Quantum Max Cut on a graph with 10 vertices and 14 edges

On 10 qubits, hᵢⱼ = (1 − SWAPᵢⱼ)/2 projects on a singlet. Bound the top eigenvalue λ of Σ hᵢⱼ over the 14 edges 1–2, 1–4, 2–3, 2–4, 3–4, 3–10, 4–5, 5–6, 6–7, 6–9, 7–8, 7–9, 8–9, 9–10.

Bounds are rounded outwards (lower ones down, upper ones up). Percentages come from the printed bounds, and the share of λ that the matching achieves is rounded down.

Any state's score bounds λ from below. A maximum cut, {1,3,5,7,9} | {2,4,6,8,10}, misses 2–4, 7–9, and scores 12/2 as a product state. Singlets on the matching 1–2, 3–10, 4–5, 6–9, 7–8 leave 1/4 on the other edges, and score 5 + 9/4 = 7.25.

From above, a star of d edges has Σh ≤ (d+1)/2, so the positive parts of 2⟨h⟩ − 1 form a fractional matching. Its dual, yᵢ + yⱼ ≥ 1 with y = 1/2 on every vertex, gives λ ≤ (14 + 5)/2 = 9.5.

Squares of Hermitian operators are nonnegative, and expand by h² = h and {hᵢⱼ, hᵢₖ} = (hᵢⱼ + hᵢₖ − hⱼₖ)/2. Images are under (1 8)(2 7)(3 6)(4 9)(5 10).
  (5 − 3(h₁,₂ + h₂,₃) − 2h₂,₄)² = 25 − 13.5(h₁,₂ + h₂,₃) − 10h₂,₄ − 4.5h₁,₃ − 3(h₁,₄ + h₃,₄), weight 3, 2 images
  (2 − (h₂,₃ + h₃,₄ + h₃,₁₀))² = 4 − 2(h₂,₃ + h₃,₄ + h₃,₁₀) − 0.5(h₂,₄ + h₂,₁₀ + h₄,₁₀), weight 24, 2 images
  (5 − 2(h₁,₄ + h₃,₄) − 3h₄,₅)² = 25 − 11(h₁,₄ + h₃,₄) − 15h₄,₅ − 2h₁,₃ − 3(h₁,₅ + h₃,₅), weight 3, 2 images
  (3 − 2(h₃,₁₀ + h₉,₁₀))² = 9 − 6(h₃,₁₀ + h₉,₁₀) − 2h₃,₉, weight 7, 2 images
  (3 − 2(h₁,₂ + h₁,₄ + h₂,₄))² = 9 − 6(h₁,₂ + h₁,₄ + h₂,₄), weight 8, 2 images
The weighted sum is ≥ 0, with constant 2×3×25 + 2×24×4 + 2×3×25 + 2×7×9 + 2×8×9 = 762. Dropping non-edges, each coefficient of −h should reach 90:
  1–2, 7–8: 3×13.5 + 8×6 = 88.5, short by 1.5 each
  1–4, 8–9: 3×3 + 3×11 + 8×6 = 90
  2–3, 6–7: 3×13.5 + 24×2 = 88.5, short by 1.5 each
  2–4, 7–9: 3×10 + 24×0.5 + 8×6 = 90
  3–4, 6–9: 3×3 + 24×2 + 3×11 = 90
  3–10, 5–6: 24×2 + 7×6 = 90
  4–5, 9–10: 3×15 + 7×6 = 87, short by 3 each
Since h ≤ 1, λ ≤ (762 + 12)/90 = 8.6.

Diagonalization certifies 8.14718 ≤ λ ≤ 8.14719. Measured from the lower end, the stars are 17% off and these squares 5.6%. At level k of a hierarchy, a semidefinite program finds the best sum of squares of degree-k polynomials in Paulis or swaps:
  Pauli level 1 (25 moments): λ ≤ 11.0001, 35% off
  swap level 1 (355 moments): λ ≤ 8.2352, 1.1% off
  Pauli level 2 (355 moments, 0.2 s): λ ≤ 8.1541, 0.085% off
  swap level 1 plus products of two edges (1064 moments, 1 s): λ ≤ 8.14719, <0.001% off

Uncertified ⟨h⟩ at swap level 1 (in brackets, the top eigenstate), for one edge of each symmetry class: 0.82 (0.85) on 1–2, 0.57 (0.54) on 1–4, 0.63 (0.61) on 2–3, 0.09 (0.07) on 2–4, 0.60 (0.61) on 3–4, 0.68 (0.66) on 3–10, 0.73 (0.72) on 4–5. The relaxation puts 4.013 on the 10 pairs within {1,2,3,4,10}, where a total spin ≥ 1/2 allows (5 − 1)(5 + 3)/8 = 4. That constraint with its symmetry images gives 8.2330, closing 2% of the gap.

Total spin 5 scores 0. For each lower total spin S, the top eigenvalue, and its bound from swap level 1 with ⟨hS²⟩ = S(S+1)⟨h⟩ imposed:
  S = 4, irrep [9,1], dimension 10 − 1 = 9: 2.697; bound 2.750
  S = 3, irrep [8,2], dimension 45 − 10 = 35: 5.179; bound 5.275
  S = 2, irrep [7,3], dimension 120 − 45 = 75: 6.547; bound 6.849
  S = 1, irrep [6,4], dimension 210 − 120 = 90: 7.645; bound 7.863
  S = 0, irrep [5,5], dimension 252 − 210 = 42: 8.147; bound 8.225
Only S = 0 has a bound reaching λ.

By the printed squares alone, the matching achieves 7.25/8.6 ≥ 84.3% of λ.